The order of the levels of a sum of two powers

In the continuum in three dimensions, H = −∇² + V(r) (ħ = 1, mass ½), with V(r) = r² + 4√r. A level's label starts with its number of radial nodes plus one. In what order do the lowest levels come, and how short a proof does each step have?

Bounds are rounded outwards (lower ones down, upper ones up), and each staircase's heights away from the curve that it bounds, sometimes with an extra margin. Gaps between levels come from the printed numbers.

At a fixed energy ε, the reduced radial function obeys w″ = Qw, with Q = ℓ(ℓ + 1)/r² + (V − ε). By Sturm's theorem its zeros count the sector's levels below ε, and raising Q can only remove zeros. So a staircase above Q can prove that one level is below ε, and a staircase below Q that the next is above. The table lists consecutive levels from a validated integration, with the running number of states, not counting spin. It then gives the uncertified kinetic energy, the gap to the next level, between the middles of their intervals and relative to the lower one's kinetic energy, a separating ε, and the fewest steps found for the two staircases, with at most 60 each and round radii.

level | E between | states | ⟨T⟩ | gap | ε | steps
1s | 6.975 and 6.976 | 1 | 2.06 | 132% | 8 | 6 + 2
1p | 9.696 and 9.697 | 4 | 3.14 | 71% | 10.8 | 8 + 7
2s | 11.913 and 11.914 | 5 | 4.15 | 6.9% | – | none found
1d | 12.199 and 12.200 | 10 | 4.19 | 51% | 13.3 | 8 + 8
2p | 14.345 and 14.346 | 13 | 5.20 | 4.8% | – | none found
1f | 14.592 and 14.593 | 20 | 5.24 | 37% | 15.6 | 9 + 11
3s | 16.510 and 16.511 | 21 | 6.22 | 3.1% | – | none found
2d | 16.704 and 16.705 | 26 | 6.25 | 3.4% | – | none found
1g | 16.919 and 16.920 | 35 | 6.28 | – | – | –

Three of these pairs of staircases are written out below. On a step of height ±k², let a be k times its length. Then y = w′/w becomes k(y + k tanh a)/(k + y tanh a) for +k², and k(y − k tan a)/(k + y tan a) for −k². w starts at zero, and the last step adds a zero if it's entered with y < −k. A wall is an infinitely high step, which starts w at zero or ends the count. Each row gives the radius where a step ends, its height (proved in interval arithmetic), a, the new y and the zeros so far. The proof itself uses unrounded a and y.

For 1p < 10.8, Q = 2/r² − 10.8 + 4√r + r², and a staircase above Q must give at least one zero:
r | height | a | y | zeros
0.27 | wall | – | ∞ | 0
0.5 | 18.79 | 0.9970 | 5.701 | 0
0.73 | 0.28 | 0.1217 | 2.501 | 0
1.4 | −3.08 | 1.176 | −0.3867 | 0
1.7 | −2 | 0.4243 | −1.170 | 0
2.1 | −0.13 | 0.1442 | −2.312 | 0
2.8 | 3.99 | 1.398 | 22.51 | 1
∞ | wall | – | – | 1

For 2s > 10.8, Q = −10.8 + 4√r + r², and a staircase below Q must give at most one zero:
r | height | a | y | zeros
0.33 | −10.9 | 1.089 | 1.724 | 0
1.25 | −8.4 | 2.666 | 4.634 | 1
1.6 | −4.8 | 0.7668 | 0.8305 | 1
1.9 | −3.2 | 0.5367 | −0.1831 | 1
2.2 | −1.7 | 0.3912 | −0.7652 | 1
2.6 | −0.1 | 0.1265 | −1.163 | 1
∞ | 2.4 | – | k ≈ 1.549 | 1

For 1d < 13.3, Q = 6/r² − 13.3 + 4√r + r², and a staircase above Q must give at least one zero:
r | height | a | y | zeros
0.52 | wall | – | ∞ | 0
0.83 | 12.05 | 1.076 | 4.384 | 0
1.1 | −0.25 | 0.1350 | 1.970 | 0
1.8 | −2.84 | 1.180 | −0.5519 | 0
2.1 | −1.73 | 0.3946 | −1.332 | 0
2.5 | 0.24 | 0.1960 | −2.613 | 0
3.3 | 5.41 | 1.861 | 5.649 | 1
∞ | wall | – | – | 1

For 2p > 13.3, Q = 2/r² − 13.3 + 4√r + r², and a staircase below Q must give at most one zero:
r | height | a | y | zeros
0.33 | 7.47 | 0.9019 | 3.811 | 0
0.55 | −3.42 | 0.4069 | 1.596 | 0
1.75 | −6.31 | 3.014 | 2.087 | 1
2.05 | −4.3 | 0.6221 | 0.3487 | 1
2.3 | −2.9 | 0.4257 | −0.3875 | 1
2.55 | −1.57 | 0.3132 | −0.8817 | 1
2.9 | −0.11 | 0.1161 | −1.334 | 1
∞ | 2.15 | – | k ≈ 1.466 | 1

For 1f < 15.6, Q = 12/r² − 15.6 + 4√r + r², and a staircase above Q must give at least one zero:
r | height | a | y | zeros
0.66 | wall | – | ∞ | 0
0.97 | 15.64 | 1.226 | 4.700 | 0
1.2 | 2.04 | 0.3285 | 2.521 | 0
1.4 | −1.44 | 0.2400 | 1.471 | 0
2.05 | −2.78 | 1.084 | −0.6290 | 0
2.35 | −1.77 | 0.3991 | −1.487 | 0
2.75 | 0.19 | 0.1744 | −3.431 | 0
3.7 | 6.67 | 2.454 | 2.868 | 1
∞ | wall | – | – | 1

For 3s > 15.6, Q = −15.6 + 4√r + r², and a staircase below Q must give at most two zeros:
r | height | a | y | zeros
0.26 | −15.7 | 1.030 | 2.378 | 0
1 | −13.5 | 2.719 | 5.686 | 1
1.3 | −10.7 | 0.9813 | 0.2210 | 1
2 | −9.4 | 2.146 | 5.567 | 2
2.25 | −6 | 0.6124 | 1.481 | 2
2.45 | −4.6 | 0.4290 | 0.3803 | 2
2.65 | −3.4 | 0.3688 | −0.3078 | 2
2.85 | −2.1 | 0.2898 | −0.7900 | 2
3.1 | −0.8 | 0.2236 | −1.243 | 2
3.5 | 1 | 0.4000 | −1.636 | 2
∞ | 4.1 | – | k ≈ 2.025 | 2